Combining N-representability conditions on a budget: 5 electrons in 6 orbitals of the radical B=[CH]

The radical CH₂B (SMILES B=[CH]). It lies along z. Bond lengths in Å: B–C 1.35; C–H4 1.06. We keep 5 electrons in 6 atom-centred combinations of ROHF/cc-pVDZ orbitals of the doublet, and freeze the other 8. They are 1 = sp(C→H4), 2 = s(H4), 3 = px(B), 4 = px(C), 5 = py(B), 6 = py(C).

H = Σ h_pq E_pq + ½ Σ (pq|rs)(E_pq E_rs − δ_qr E_ps), where E_pq = a_p†a_q + b_p†b_q, and a and b annihilate up and down electrons. Our bounds are for this finite model, defined by these rounded integrals, with h_pq = h_qp, (pq|rs) = (qp|rs) = (rs|pq) and all others zero. All energies are in millihartree.
h11 = −2438, h22 = −1801, h33 = −1353, h44 = −2140, h55 = −1356, h66 = −2141, h12 = −432, h34 = −110, h56 = −115
(11|11) = 840, (11|22) = 520, (11|33) = 282, (11|44) = 619, (11|55) = 283, (11|66) = 618, (22|22) = 825, (22|33) = 198, (22|44) = 384, (22|55) = 198, (22|66) = 383, (33|33) = 491, (33|44) = 314, (33|55) = 442, (33|66) = 306, (44|44) = 608, (44|55) = 306, (44|66) = 546, (55|55) = 496, (55|66) = 316, (66|66) = 609
(12|12) = 15, (13|13) = 3, (14|14) = 77, (15|15) = 3, (16|16) = 76, (24|24) = 5, (26|26) = 5, (34|34) = 7, (35|35) = 26, (36|36) = 1, (45|45) = 1, (46|46) = 31, (56|56) = 7
(11|34) = −24, (11|56) = −23, (22|12) = 18, (22|34) = −9, (22|56) = −9, (33|12) = −6, (33|34) = −6, (33|56) = −4, (44|12) = −12, (44|34) = −11, (44|56) = −9, (55|12) = −6, (55|34) = −6, (55|56) = −4, (66|12) = −12, (66|34) = −10, (66|56) = −9
(12|34) = 1, (12|56) = 1, (13|14) = −11, (14|23) = 1, (14|24) = 3, (15|16) = −11, (16|25) = 1, (16|26) = 3, (34|56) = 4, (35|46) = 5, (36|45) = 1

What is the best lower bound on the energy E of the lowest doublet that we can find, if the conditions that we add to P, Q and G may cost 1200 in all? The variational 2-RDM (two-electron reduced density matrix) lower bound, or bootstrap, is a semidefinite program. Its unknowns are the one- and two-body moments (expectation values), and it minimizes ⟨H⟩ under conditions that the true state meets. The moments that it finds, the minimizer, need not be those of any state. They can be taken real, and averaged over spin rotations and the changes of orbitals' signs that leave H unchanged. For an open shell, averaging over rotations makes the program smaller but the bound weaker. We start with the sum rules ⟨N⟩ = 5, ⟨E_pq N⟩ = 5⟨E_pq⟩ and ⟨S²⟩ = ¾, and with ⟨O†O⟩ ≥ 0 for every O that removes two electrons (the P condition), adds two (Q) or moves one (G).

For orbital 1, say, α1 = a1†a1, β1 = b1†b1, α1′ = 1 − α1, n1 = E11, q1 = n1 − 1, S1 is its spin, and s1 and d1 project on single and double occupation. A configuration lists the number of electrons in each orbital. The upper bound comes from a truncated configuration-interaction (CI) trial state, here CI with a fixed number of electrons in each group of orbitals (2 in {1,2}, 1 in {3,4}, 2 in {5,6}), at −6881.619. Its main configurations, with their weights rounded down, are 110111 25.5%, 200111 12.8%, 110102 9.0%, 111011 8.9%, 111002 8.4%, 020111 6.2%. We build several such states with the help of full CI, which is affordable here, and pick one with a small error. Full CI also guides the search, by showing how much is left to gain. Numbers are computed in floating point unless they are called proved. Proved bounds are rounded outwards. Unproved energies and gains can be off by 1 in their last digit, as we round them so that they add up. Working uses the printed numbers, an expectation value given without working uses the unrounded moments, and a 0 may be a small number rounded.

P, Q and G give −6895.623, which leaves a gap of 14.004. We show a few of the moments, rounded, in units of 10⁻³. We mostly pick ones that differ a lot from the trial state's, or that a test below depends on.
moment | meaning | trial state | minimizer
q6 | excess electrons in py(C) | 213 | −55
q2n3 | excess electrons in s(H4) times electrons in px(B) | −62 | −114
S1·S2 | spin correlation of sp(C→H4) and s(H4) | −423 | −427
S1·S3 | spin correlation of sp(C→H4) and px(B) | 1 | −21
S2·S6 | spin correlation of s(H4) and py(C) | −19 | −41
S3·S4 | spin correlation of px(B) and px(C) | 0 | −238
E34 | an electron from px(C) to px(B) | 448 | 671
Against the trial state, the minimizer changes the terms of H that move no electrons by −17.20. Among the others, it saves most on moving an electron from px(C) to px(B) (−70.80).

Erdahl's T1 condition is ⟨O†O + OO†⟩ ≥ 0 for any sum O of products of three annihilators. The three-body terms cancel. T2 is like T1, but for products of a creator followed by two annihilators. The negative eigenvalues of the whole T1 matrix, over spin orbitals, add up to −150 in those units, with most weight on products of the orbitals 456 (10%), 346 (10%), 125 (5%) and 356 (5%). Those of T2 add up to −506, led by 1†12 (4%), 6†12 (3%), 5†12 (3%) and 4†12 (3%).

To find the numbered tests, we scan thousands of simple inequalities at the minimizer, and pick a few that it breaks, favouring short ones with a large estimated gain.

(1) An odd number of electrons in sp(C→H4), s(H4), px(B) and px(C) leaves a net spin. With Y = q1 + q2 + n3 + q4 and T = S1 + S2 + S3 + S4, Y + 2Tz is odd, so its square is at least 1, and averaging over rotations gives 3Y² + 4T² ≥ 3.
⟨Y²⟩ = ⟨3 + n3 − s1 − s2 + 2 d3 − s4 + 2 q1q2 + 2 q1n3 + 2 q1q4 + 2 q2n3 + 2 q2q4 + 2 n3q4⟩ = 3000 + 558 − 571 − 574 + 2(41) − 671 + 2(−426) + 2(109) + 2(−31) + 2(−114) + 2(31) + 2(−240) = 482
⟨T²⟩ = ⟨¾ s1 + ¾ s2 + ¾ s3 + ¾ s4 + 2 S1·S2 + 2 S1·S3 + 2 S1·S4 + 2 S2·S3 + 2 S2·S4 + 2 S3·S4⟩ = ¾(571) + ¾(574) + ¾(476) + ¾(671) + 2(−427) + 2(−21) + 2(36) + 2(13) + 2(−42) + 2(−238) = 361
⟨3Y² + 4T² − 3⟩ = 3(482) + 4(361) − 3000 = −110, which is impossible. The trial state gives 9.7.

(2) Let T = S1 + S2, the spin of sp(C→H4) and s(H4), and R = S − T. They must couple to spin ½, so T·S = ½(S² + T² − R²) is 0 if T² = 0, and otherwise has these ranges: T² = ¾, −¼ to ¾; T² = 2, −½ to 1. So T² + 3 T·S ≥ 0.
⟨T²⟩ = ⟨¾ s1 + ¾ s2 + 2 S1·S2⟩ = ¾(571) + ¾(574) + 2(−427) = 4.75
⟨T·R⟩ = ⟨S1·S3 + S1·S4 + S1·S5 + S1·S6 + S2·S3 + S2·S4 + S2·S5 + S2·S6⟩ = −21 + 36 + (−21) + 35 + 13 + (−42) + 13 + (−41) = −28
With T·S = T² + T·R, ⟨T² + 3 T·S⟩ = ⟨4 T² + 3 T·R⟩ = 4(4.75) + 3(−28) = −65, which is impossible. The trial state gives 9.7.

(3) An odd number of electrons in px(B) and px(C) leaves a net spin. With Y = n3 + q4 and T = 2 S1 + 2 S2 + S3 + S4, Y + 2Tz is odd, so 3Y² + 4T² ≥ 3.
⟨Y²⟩ = ⟨1 + n3 + 2 d3 − s4 + 2 n3q4⟩ = 1000 + 558 + 2(41) − 671 + 2(−240) = 489
⟨T²⟩ = ⟨3 s1 + 3 s2 + ¾ s3 + ¾ s4 + 8 S1·S2 + 4 S1·S3 + 4 S1·S4 + 4 S2·S3 + 4 S2·S4 + 2 S3·S4⟩ = 3(571) + 3(574) + ¾(476) + ¾(671) + 8(−427) + 4(−21) + 4(36) + 4(13) + 4(−42) + 2(−238) ≈ 347
⟨3Y² + 4T² − 3⟩ = 3(489) + 4(347) − 3000 = −145, which is impossible. The trial state gives 62.

(4) This tests the spins and occupations of sp(C→H4), s(H4) and px(C) with the T2 operators u = b1†a1a2, v = b4†a2a4 and w = b6†a2a6, writing (u,v) for ⟨u†v + vu†⟩.
(u,u) = ⟨α1β1′α2 + α1′β1α2′⟩ = ⟨½ s1 + ⅔ S1·S2⟩ = ½(571) + ⅔(−427) ≈ 0.8
(v,v) = ⟨α2α4β4′ + α2′α4′β4⟩ = ⟨½ s4 + ⅔ S2·S4⟩ = ½(671) + ⅔(−42) = 307.5
(w,w) = ⟨α2α6β6′ + α2′α6′β6⟩ = ⟨½ s6 + ⅔ S2·S6⟩ = ½(669) + ⅔(−41) ≈ 307
(u,v) = ⟨a1†b4†b1a4⟩ = ⟨−⅔ S1·S4⟩ = −⅔(36) = −24
(u,w) = ⟨a1†b6†b1a6⟩ = ⟨−⅔ S1·S6⟩ = −⅔(35) ≈ −23.3
(v,w) = ⟨−a4†b6†b4a6⟩ = ⟨⅔ S4·S6⟩ = ⅔(52) ≈ 35
For O = 16u + v + w, (O,O) = 256(0.8) + 307.5 + 307 + 32(−24) + 32(−23.3) + 2(35) ≈ −624, which is impossible. The trial state gives 300. Mixing in 624/924 ≈ 68% of the trial state would repair it, so alone it can close at most that much of the gap.

Braces limit O to some orbitals. Three sets in braces give the orbitals for each of O's three factors. We can ask that a few orbitals have a positive reduced density matrix, with only the electron numbers and spins that the other orbitals can complete. Its higher moments are new unknowns, shared with any other condition on those orbitals.
A condition's cost is its number of Lagrange multipliers: one for an equation or inequality, and r(r + 1)/2 for each spin block with r rows, which makes 2034 for P, Q and G. Its least eigenvalue is that of its matrix at the current minimizer, in the moments' units, with a row for each distinct product of operators. Its gain is the rise in the bound when we add it and solve again. A density matrix has a row for each allowed state. Higher moments are chosen to make the least eigenvalue as large as possible, even where kept conditions share them.
These are the candidates, each tried on its own. Some come from the tests. The others are of types drawn at random, with any orbitals picked from many choices for a large estimated gain, at this minimizer or at the one with another candidate added.
condition | cost | least eigenvalue | gain
(a) (1) alone | 1 | – | 0.385
(b) (4) alone | 1 | – | 0.889
(c) density matrix of {1,2,3} | 104 | −0.22 | 0.528
(d) T1 on {1,2,4,6} | 220 | −2.8 | 1.440
(e) T1 on {3,4,5,6} | 220 | −12 | 1.081
(f) density matrices of {1,2,4}, {1,2,5} and {1,2,6} | 312 | −0.21 | 2.083
(g) T2 on {1,2,6} | 423 | −3.0 | 0.324
(h) T2 on {1,2}†{1,2}{3,4,5,6} | 664 | −5.0 | 2.098

Do the gains add? We try some pairs.
conditions | cost | sum of their gains | gain together
(a) and (b) | 2 | 1.274 | 1.199
(a) and (d) | 221 | 1.825 | 1.760
(a) and (g) | 424 | 0.709 | 0.685
(a) and (h) | 665 | 2.483 | 2.179
(b) and (d) | 221 | 2.329 | 1.965
(b) and (e) | 221 | 1.970 | 2.583
(b) and (f) | 313 | 2.972 | 2.085
(b) and (g) | 424 | 1.213 | 0.909
(d) and (e) | 440 | 2.521 | 2.574
(e) and (h) | 884 | 3.179 | 2.909
(f) and (g) | 735 | 2.407 | 2.083
(g) and (h) | 1087 | 2.422 | 2.173
Of these pairs, (b) and (f) overlap most, by 0.887. (b) and (e) help each other most, by 0.613.

These are all the combinations that fit the budget and leave no room for another candidate.
conditions | cost | sum of their gains | gain together
(a), (b), (c), (d), (e) and (f) | 858 | 6.406 | 4.306
(a), (b), (c), (d), (e) and (g) | 969 | 4.647 | 3.745
(a), (b), (c), (d), (f) and (g) | 1061 | 5.649 | 3.273
(a), (b), (c), (d) and (h) | 990 | 5.340 | 3.462
(a), (b), (c), (e), (f) and (g) | 1061 | 5.290 | 3.994
(a), (b), (c), (e) and (h) | 990 | 4.981 | 3.471
(a), (b), (c), (f) and (h) | 1082 | 5.983 | 3.312
(a), (b), (c), (g) and (h) | 1193 | 4.224 | 2.625
(a), (b), (d), (e), (f) and (g) | 1177 | 6.202 | 4.263
(a), (b), (d), (e) and (h) | 1106 | 5.893 | 4.174
(a), (b), (d), (f) and (h) | 1198 | 6.895 | 3.674
(a), (b), (e), (f) and (h) | 1198 | 6.536 | 4.303
We keep (a), (b), (c), (d), (e) and (f). Adding up the separate gains would have chosen (a), (b), (d), (f) and (h), and lost 0.632.

The gap is now 9.698. What is still wrong with the minimizer? The unit is now 10⁻⁴.
moment | meaning | trial state | minimizer
q4 | excess electrons in px(C) | −3209 | −497
q6 | excess electrons in py(C) | 2133 | −707
s4 | px(C) singly occupied | 6791 | 6602
S3·S4 | spin correlation of px(B) and px(C) | 0 | −2476
E34 | an electron from px(C) to px(B) | 4483 | 6852
Against the trial state, the minimizer changes the terms of H that move no electrons by −11.41. Among the others, it saves most on moving an electron from px(C) to px(B) (−75.38).

The negative eigenvalues of T1 add up to −607, led by 126 (12%), 125 (12%), 124 (12%) and 123 (9%). Those of T2 add up to −2652, led by 4†12 (3%), 3†12 (3%), 6†12 (3%) and 1†12 (3%).

(5) X = n3 + q4, the electrons in px(B) and px(C) less 1, takes integer values, so X² ≥ X.
⟨X⟩ = ⟨n3 + q4⟩ = 5707 + (−497) = 5210
⟨X²⟩ = ⟨1 + n3 + 2 d3 − s4 + 2 n3q4⟩ = 10000 + 5707 + 2(429) − 6602 + 2(−2406) = 5151
⟨½X(X − 1)⟩ = ½(5151) − ½(5210) = −29.5, which is impossible. The trial state gives 0.

(6) An odd number of electrons in sp(C→H4), s(H4), py(B) and py(C) leaves a net spin. With Y = q1 + q2 + q5 + q6 + 1 and T = S1 + S2 + S5 + S6, Y + 2Tz is odd, so 3Y² + 4T² ≥ 3.
⟨Y²⟩ = ⟨5 + 2 q1 + 2 q2 + 2 q5 + 2 q6 − s1 − s2 − s5 − s6 + 2 q1q2 + 2 q1q5 + 2 q1q6 + 2 q2q5 + 2 q2q6 + 2 q5q6⟩ = 4733
⟨T²⟩ = ⟨¾ s1 + ¾ s2 + ¾ s5 + ¾ s6 + 2 S1·S2 + 2 S1·S5 + 2 S1·S6 + 2 S2·S5 + 2 S2·S6 + 2 S5·S6⟩ = 3814
⟨3Y² + 4T² − 3⟩ = 3(4733) + 4(3814) − 30000 = −545, which is impossible. The trial state gives 308.

T2′ extends T2 by letting each of its two squares add its own single annihilators, on any of the same orbitals, to O.
Leaving out each addition in turn would lose 0.104, 0.000, 0.043, 0.312, 1.033 and 0.594. So (4) could now be dropped. For comparison, P, Q and G would leave 9.541 with all of T1 at a cost of 2695, or 2.898 with all of T2′ at a cost of 30201.

For the member of the multiplet with Sz = S, which S₊ annihilates, instead of the average over rotations, P, Q and G alone would cost 5772 and leave an energy gap of 7.733.

For the conditions that we kept, the Lagrange multipliers write H as a constant plus terms with nonnegative expectation values (a sum-of-squares certificate, too long to print). Rounding them and the trial state, checking in exact arithmetic and rounding the result outwards proves −6891.317 ≤ E ≤ −6881.618.
Evaluating the certificate in the trial state shows where the remaining gap is, rounded so as to add up: 1.966 in P, 0.060 in Q, 2.981 in G, 0.057 in (1), 0.069 in the density matrix of {1,2,3}, 1.139 in T1 on {1,2,4,6}, 2.290 in T1 on {3,4,5,6} and 1.136 in the density matrices of {1,2,4}, {1,2,5} and {1,2,6}. The other condition has under 0.001. Full CI gives −6882.882, so 1.263 of the gap is the trial state's own error.